Testing the textbook uncertainty estimate for a Coulomb potential with a 1/r⁶ core in three dimensions

(a) A particle in three dimensions has H = −∇² + V with V = 2/r⁶ − 12/r (ħ²/2m = 1). E₀ is its lowest energy with angular momentum ℓ = 3. The kinetic energy here is at least (81/4)/⟨r²⟩. Let C be the minimum over s > 0 of F = 81/(4s²) + V(s). Prove or refute the claim E₀ ≥ C.
(b) As in (a), with V = 4/r⁶ − 12/r.

Bounds, including those on C, are rounded outwards (lower ones down, upper ones up). Gaps and percentages come from the rounded numbers as printed.

(a) Writing ψ = r³Yf(r), with Y a spherical harmonic, makes f a radial function in 9 dimensions, with ∇²f = f″ + 8f′/r and weight r⁸.

Jensen's inequality would settle it if V were convex in r², but −12/r is concave in it. Here F = −12/s + 81/(4s²) + 2/s⁶, and
  s⁶(F + 16/9) = 16s⁶/9 − 12s⁵ + 81s⁴/4 + 2 = (16/9)s⁴(s − 27/8)² + 2 ≥ 0
while F(7/2) = −24/7 + 81/49 + 128/117649 < −1.7744. So C is at most that, and at least −16/9 > −1.7778.

Take f = φ = √r·e^(−3r/2), so that f′/φ = 1/(2r) − 3/2. Averaging over the normalized φ², ⟨rⁿ⁺¹⟩/⟨rⁿ⟩ = (n + 10)/3, so ⟨1/r⁶⟩ = 27/2240, ⟨1/r²⟩ = 1/8 and ⟨1/r⟩ = 1/3. Then
  kinetic = ⟨9/4 − 3/(2r) + 1/(4r²)⟩ = 9/4 − 1/2 + 1/32 = 57/32
  potential = ⟨−12/r + 2/r⁶⟩ = −4 + 27/1120 = −4453/1120
and E₀ ≤ 57/32 − 4453/1120 = −1229/560 < −2.1946. That is less than C, so the claim is false.

A valid lower bound. For real W(r), integrating ‖f′ + Wf‖² by parts gives H = A†A + U, with A = d/dr + W and U = V + div W − W², where div W = W′ + 8W/r (it is enough to treat f that vanish near r = 0). As A†A ≥ 0, E₀ ≥ inf U, and a number lies under U if the difference can be written with no negative term. With W = b + a/r³, U = −b² + (8b − 12)/r − 2ab/r³ + 5a/r⁴ + (2 − a²)/r⁶, and inf U is largest near a = −0.567 and b = 1.48. For W = 37/25 − 29/(50r³),
  div W = 296/(25r) − 29/(10r⁴) and W² = 1369/625 − 1073/(625r³) + 841/(2500r⁶)
  U = −1369/625 − 4/(25r) + 1073/(625r³) − 29/(10r⁴) + 4159/(2500r⁶)
  r⁶(U + 277/125) = 16r⁶/625 − 4r⁵/25 + 1073r³/625 − 29r²/10 + 4159/2500 = (r − 3/2)²[(r − 7/2)²(16r²/625 + 12r/125 + 32/625) + 103r/625 + 139/1250] + 3r/625 + 11/5000 ≥ 0
so E₀ ≥ −277/125 = −2.216.

So −2.2160 ≤ E₀ ≤ −2.1946, a gap of 0.97% of the binding energy. Numerically (uncertified) E₀ ≈ −2.20982. On the same scale the lower bound misses it by 0.28%, and the upper by 0.69%. C ≈ −1.77643 lies above the numerical E₀ by 20% of that scale.

(b) Jensen's inequality would settle it if V were convex in r², but −12/r is concave in it. Here F = −12/s + 81/(4s²) + 4/s⁶, and
  s⁶(F + 89/50) = 89s⁶/50 − 12s⁵ + 81s⁴/4 + 4 = (89/50)s⁴(s − 300/89)² + 9s⁴/356 + 4 ≥ 0
while F(7/2) = −24/7 + 81/49 + 256/117649 < −1.773. So C is at most that, and at least −89/50 = −1.78.

Take f = φ = √r·e^(−3r/2), so that f′/φ = 1/(2r) − 3/2. Averaging over the normalized φ², ⟨rⁿ⁺¹⟩/⟨rⁿ⟩ = (n + 10)/3, so ⟨1/r⁶⟩ = 27/2240, ⟨1/r²⟩ = 1/8 and ⟨1/r⟩ = 1/3. Then
  kinetic = ⟨9/4 − 3/(2r) + 1/(4r²)⟩ = 9/4 − 1/2 + 1/32 = 57/32
  potential = ⟨−12/r + 4/r⁶⟩ = −4 + 27/560 = −2213/560
and E₀ ≤ 57/32 − 2213/560 = −2431/1120 < −2.170. That is less than C, so the claim is false.

A valid lower bound. With W = a, U = −a² + (8a − 12)/r + 4/r⁶, and inf U is largest near a = 1.48. For W = 3/2,
  div W = 12/r and W² = 9/4
  U = 4/r⁶ − 9/4
  r⁶(U + 9/4) = 4 ≥ 0
so E₀ ≥ −9/4 = −2.25.

So −2.250 ≤ E₀ ≤ −2.170, a gap of 3.7% of the binding energy. Numerically (uncertified) E₀ ≈ −2.1844. On the same scale the lower bound misses it by 3.0%, and the upper by 0.66%. C ≈ −1.7751 lies above the numerical E₀ by 19% of that scale.